Bound states of a network with three attractive vertices and three leads

The wires are AB, AC, BC, BE, CD, DG, EF, EH, FG, FH, HI of length 1. Half-infinite leads start at F and G (two of them). A continuous ψ has the energy ∫ψ′² + Σαψ(vertex)², with α = −1 at D; α = −1/2 at B and G; α = 0 at C and H; α = 1 at A; α = 2 at E; α = 3 at F and I. Count the levels λ = −κ² below the continuum, and bound them.

Bounds on λ and κ are rounded outwards (lower ones down, upper ones up), and for the supersolution κ coth κℓ is rounded down and κ/sinh κℓ up. Percentages and factors come from the printed bounds, and are rounded up.

For given vertex values, named after the vertices, the least energy is approached with ψ linear on the wires and nearly constant on the leads:

3A² + 5B²/2 + 3C² + D² + 5E² + 6F² + 3G²/2 + 3H² + 4I² − 2AB − 2AC − 2BC − 2BE − 2CD − 2DG − 2EF − 2EH − 2FG − 2FH − 2HI
= 4(I − H/4)² + 3(A − B/3 − C/3)² + (13/6)(B − 8C/13 − 6E/13)² + (24/13)(C − 13D/24 − E/3)² + (11/24)(D − 8E/11 − 24G/11)² − (15/22)(G + 16E/15 + 22F/15)² + (73/15)(E + F/73 − 15H/73)² + (545/73)(F − 72H/545)² + (5263/2180)H².

With one negative square, there is exactly one negative level.

Cutting every wire at its midpoint lowers all levels, and forcing ψ = 0 at a vertex's neighbours raises the lowest. Either way, each attractive vertex is left at the centre of a star, whose κ solves one equation.

vertex | cut star | pinned star
B | κ[3 tanh(κ/2)] = 1/2, κ ≤ 0.586 | unbound: Σ1/ℓ = 3 ≥ 1/2
D | κ[2 tanh(κ/2)] = 1, κ ≤ 1.044 | unbound: Σ1/ℓ = 2 ≥ 1
G | κ[2 + 2 tanh(κ/2)] = 1/2, κ ≤ 0.225 | unbound: Σ1/ℓ = 2 ≥ 1/2

So λ₁ ≥ −1.09. No pinned star binds, though the network does.

For given vertex values, the least energy plus κ²∫ψ² is a quadratic form. Its matrix Q has the diagonal α + κ×(leads) + Σκ coth κℓ and the off-diagonals −κ/sinh κℓ. At κ = 0.28, (κ coth κℓ, κ/sinh κℓ) is (1.025, 0.988) for ℓ = 1. Rounded down and applied to (30, 37, 54, 101, 12, 12, 53, 9, 3), Q gives

A: 3.050×30 − 0.988×(37 + 54) = 1.592
B: 2.575×37 − 0.988×(30 + 54 + 12) = 0.427
C: 3.075×54 − 0.988×(30 + 37 + 101) = 0.066
D: 1.050×101 − 0.988×(54 + 53) = 0.334
E: 5.075×12 − 0.988×(37 + 12 + 9) = 3.596
F: 6.355×12 − 0.988×(12 + 53 + 9) = 3.148
G: 2.110×53 − 0.988×(101 + 12) = 0.186
H: 3.075×9 − 0.988×(12 + 12 + 3) = 0.999
I: 4.025×3 − 0.988×9 = 3.183

Such a positive vector with no negative row (a supersolution) makes Q positive semidefinite, so λ₁ ≥ −0.0784. In general Q has one negative pivot for each level below −κ². Take the pivots from A to I.

At κ = 0.264 they are 3.05, 2.25, 1.99, 0.554, 4.32, 6.11, 0.051, 0.389, 1.51, and at 0.263 the negative one is I's −4.0, so −0.06970 ≤ λ₁ ≤ −0.06916.

Against that upper bound, κ² of the deepest cut star overstates the binding energy by at most a factor of 16, and the supersolution, with κ set just above the numerical ground state's, overstates it by at most 14%.

With R the inverse of the zero-energy form's matrix, changing one α by −1/Rᵥᵥ makes that form singular, and a level passes through zero.

vertex | α | Rᵥᵥ | the count becomes
A | 1 | 0.2626 | 2 for α < about −2.81
B | −1/2 | 0.2953 | 2 for α < about −3.89
C | 0 | −0.3620 | 0 for α ≥ about 2.76
D | −1 | −2.689 | 0 for α ≥ about −0.628
E | 2 | 0.2227 | 2 for α < about −2.49
F | 3 | 0.1412 | 2 for α < about −4.08
G | −1/2 | −0.8805 | 0 for α ≥ about 0.636
H | 0 | 0.4142 | 2 for α < about −2.41
I | 3 | 0.2759 | 2 for α < about −0.625